Bose–Hubbard model on the square bilayer at fixed chemical potential: moment bootstrap

Each site of the infinite square bilayer (one layer directly above the other) holds any number of bosons, n = b†b. A site has 4 in-plane bonds and 1 interlayer bond.
H = −Σ_in-plane (b_i†b_j + h.c.) − ½ Σ_interlayer (b_i†b_j + h.c.) + 2 Σ n_i(n_i − 1) − Σ n_i.
Bound e, the lowest energy per site over all particle numbers.

Bounds and proved ranges are rounded outwards (lower ends down, upper ends up). Gaps come from the rounded bounds.

For a first lower bound, dropping (b_i − b_j)†(b_i − b_j) ≥ 0 from every bond leaves 2n(n − 1) − (11/2)n on each site. For n = 0, 1, 2, … this convex function starts 0, −11/2, −7, −9/2, 2, so e ≥ −7.

Trial states give the upper bounds −4.695 from a mean-field product with ⟨n⟩ = 1.62 and |⟨b⟩| = 1.22; −4.728 from a product of clusters of 4 sites.

The bootstrap works with the moments of a large periodic lattice's ground state, which stays a ground state when averaged over the space group, complex conjugation and the global phase. Let 1 be a neighbour of site 0 across an in-plane bond and 2 be a neighbour across an interlayer bond, and average over the choices. Then
e = −⟨n⟩ + 2⟨b†²b²⟩ − 4⟨b₀†b₁⟩ − ½⟨b₀†b₂⟩.
Minimizing this under constraints that the ground state obeys gives a lower bound. For any operators O, the matrix ⟨O†O′⟩ is positive (positivity), and ⟨[H, O]⟩ = 0 (stationarity). As no O can lower the energy, the matrix G(O, O′) = ½⟨O†[H, O′] + O′†[H, O]⟩ is positive too (stability). For example,
G(b, b) = ⟨n⟩ − 4⟨b†²b²⟩ + 4⟨b₀†b₁⟩ + ½⟨b₀†b₂⟩
G(b†, b†) = −1 + 7⟨n⟩ + 4⟨b†²b²⟩ − 4⟨b₀†b₁⟩ − ½⟨b₀†b₂⟩
G(n, n) = 4⟨b₀†b₁⟩ + ½⟨b₀†b₂⟩
G(b², b²) = −2⟨b†²b²⟩ − 8⟨b†³b³⟩ + 8⟨b₀†²b₀b₁⟩ + ⟨b₀†²b₀b₂⟩
G(b†b², b†b²) = −3⟨b†²b²⟩ − 11⟨b†³b³⟩ − 4⟨b†⁴b⁴⟩ + 8⟨b₀†²b₀b₁⟩ + ⟨b₀†²b₀b₂⟩ + 4⟨b₀†³b₀²b₁⟩ + ½⟨b₀†³b₀²b₂⟩
G(b†², b†²) = 4 + 56⟨n⟩ + 50⟨b†²b²⟩ + 8⟨b†³b³⟩ − 16⟨b₀†b₁⟩ − 2⟨b₀†b₂⟩ − 8⟨b₀†²b₀b₁⟩ − ⟨b₀†²b₀b₂⟩
G(b, b†b²) = −3⟨b†²b²⟩ − 4⟨b†³b³⟩ + 4⟨b₀†²b₀b₁⟩ + ½⟨b₀†²b₀b₂⟩

The first rung is positivity for the operators 1, b₀², b₀³, and b, b† and n on site 0 and its 5 neighbours. Later rungs add stationarity and stability, which grow with the moments in use, and these groups of operators with their adjoints (not counting any that the first rung has):
hops (10 operators): b_i†b_j, n_j on bonds at site 0
far (24 operators): b within two steps
cubics (52 operators): b_i, n_i b_i, n_i b_j, b_i†b_j² on the hops' bonds
pairs (21 operators): b_i², b_i b_j there
quartics (31 operators): b_i†²b_i², b_i†²b_i b_j, n_i n_j there
integers: ⟨O†(n₀ − m)(n₀ − m − 1)O′⟩ is positive, for m = 0…3 and O of degree 2 or less
Each dual certificate is checked in interval arithmetic. Its residual is controlled by a priori bounds ⟨b†ᵏbᵏ⟩ ≤ 2.4, 3.3, 4.9, 8.4, … for k = 1, 2, …, which follow from G(bᵏ, bᵏ) ≥ 0.

Each row keeps the earlier constraints. Where there was a choice, the first column shows the gap that each candidate would leave, and the best was taken. Gaps to −4.728 are relative to the size of the best trial state's hopping energy, which is 6.74.
gap if added | added | moments | largest matrix | e ≥ | gap | seconds (other candidates excluded)
– | first rung | 13 | 7 | −7.032 | 34% | 0.02
– | stationarity and stability | 22 | 7 | −7.032 | 34% | 0.02
hops 6.8%, far 34%, cubics 11%, pairs 34%, quartics 27%, integers 34% | hops | 108 | 17 | −5.189 | 6.8% | 0.05
far 6.8%, cubics 4.5%, pairs 5.7%, quartics 4.3%, integers 6.8% | quartics | 253 | 48 | −5.015 | 4.3% | 0.2
far 4.2%, cubics 3.8%, pairs 4.3%, integers 4.0% | cubics | 676 | 48 | −4.981 | 3.8% | 1
far 2.6%, pairs 3.7%, integers 3.8% | far | 887 | 48 | −4.905 | 2.6% | 2
pairs 2.6%, integers 2.6% | pairs | 887 | 48 | −4.904 | 2.6% | 2
– | integers | 887 | 48 | −4.904 | 2.6% | 2
The last rung has 86 stationarity equations. Its gap is 5.9% without stability, 4.5%* without quartics, 4.0% without cubics, 3.9% without hops, 3.7% without far, 2.7% without stationarity and still 2.6% without pairs or without integers. An asterisk means that the solver stalled short of the optimum, and the entry is the best that was certified with those constraints or some of them.

Some optimal moments of the first and last rungs follow. They are uncertified, and quantities at an optimum use their unrounded values. Extremizing a moment on the last rung, with the energy held below the best trial state's, proves a range for it. A dash marks a first-rung moment that isn't in e.
moment | first rung | last rung | proved range
⟨n⟩ | 1.87 | 1.64 | 1.54 to 1.72
⟨b†²b²⟩ | 1.64 | 1.80 | 1.58 to 1.99
⟨b₀†b₁⟩ | 1.87 | 1.53 | 1.41 to 1.59
⟨b₀†b₂⟩ | 1.87 | 1.51 | 1.07 to 1.59
⟨n₀n₁⟩ | – | 2.57 | 2.29 to 2.82
⟨b†³b³⟩ | – | 1.28 | 1.01 to 1.50
At the last optimum, G(b, b†b²)² ≤ G(b, b) G(b†b², b†b²) reads 1.36² ≤ 1.31 × 4.36. The density is strictly between 1 and 2, which excludes a Mott insulator of integer filling. In all, −4.904 ≤ e ≤ −4.728. Fitted to the last rung's moments, the operator A ≈ b₀ + 0.38n₀b₀ − 0.36 Σ_in-plane b_j + 0.058 Σ_interlayer b_j + 0.019n₀ Σ_in-plane b_j + 0.0003n₀ Σ_interlayer b_j − 0.069 Σ_in-plane n_j b_j + 0.096 Σ_interlayer n_j b_j has ⟨A†A⟩ = 0.0034 before rounding, against 1.6 for its first term alone, so its square is a nearly tight constraint.

With stationarity, stability, hops, quartics and cubics added, at other chemical potentials:
coefficient of Σ n | e ≥ | trial state's e | ⟨n⟩
1 | −2.20 | −2.00 | 0.92 to 1.22
0 | −3.46 | −3.23 | 1.20 to 1.49
−2 | −6.77 | −6.49 | 1.74 to 2.01
−3 | −8.82 | −8.51 | 2.00 to 2.27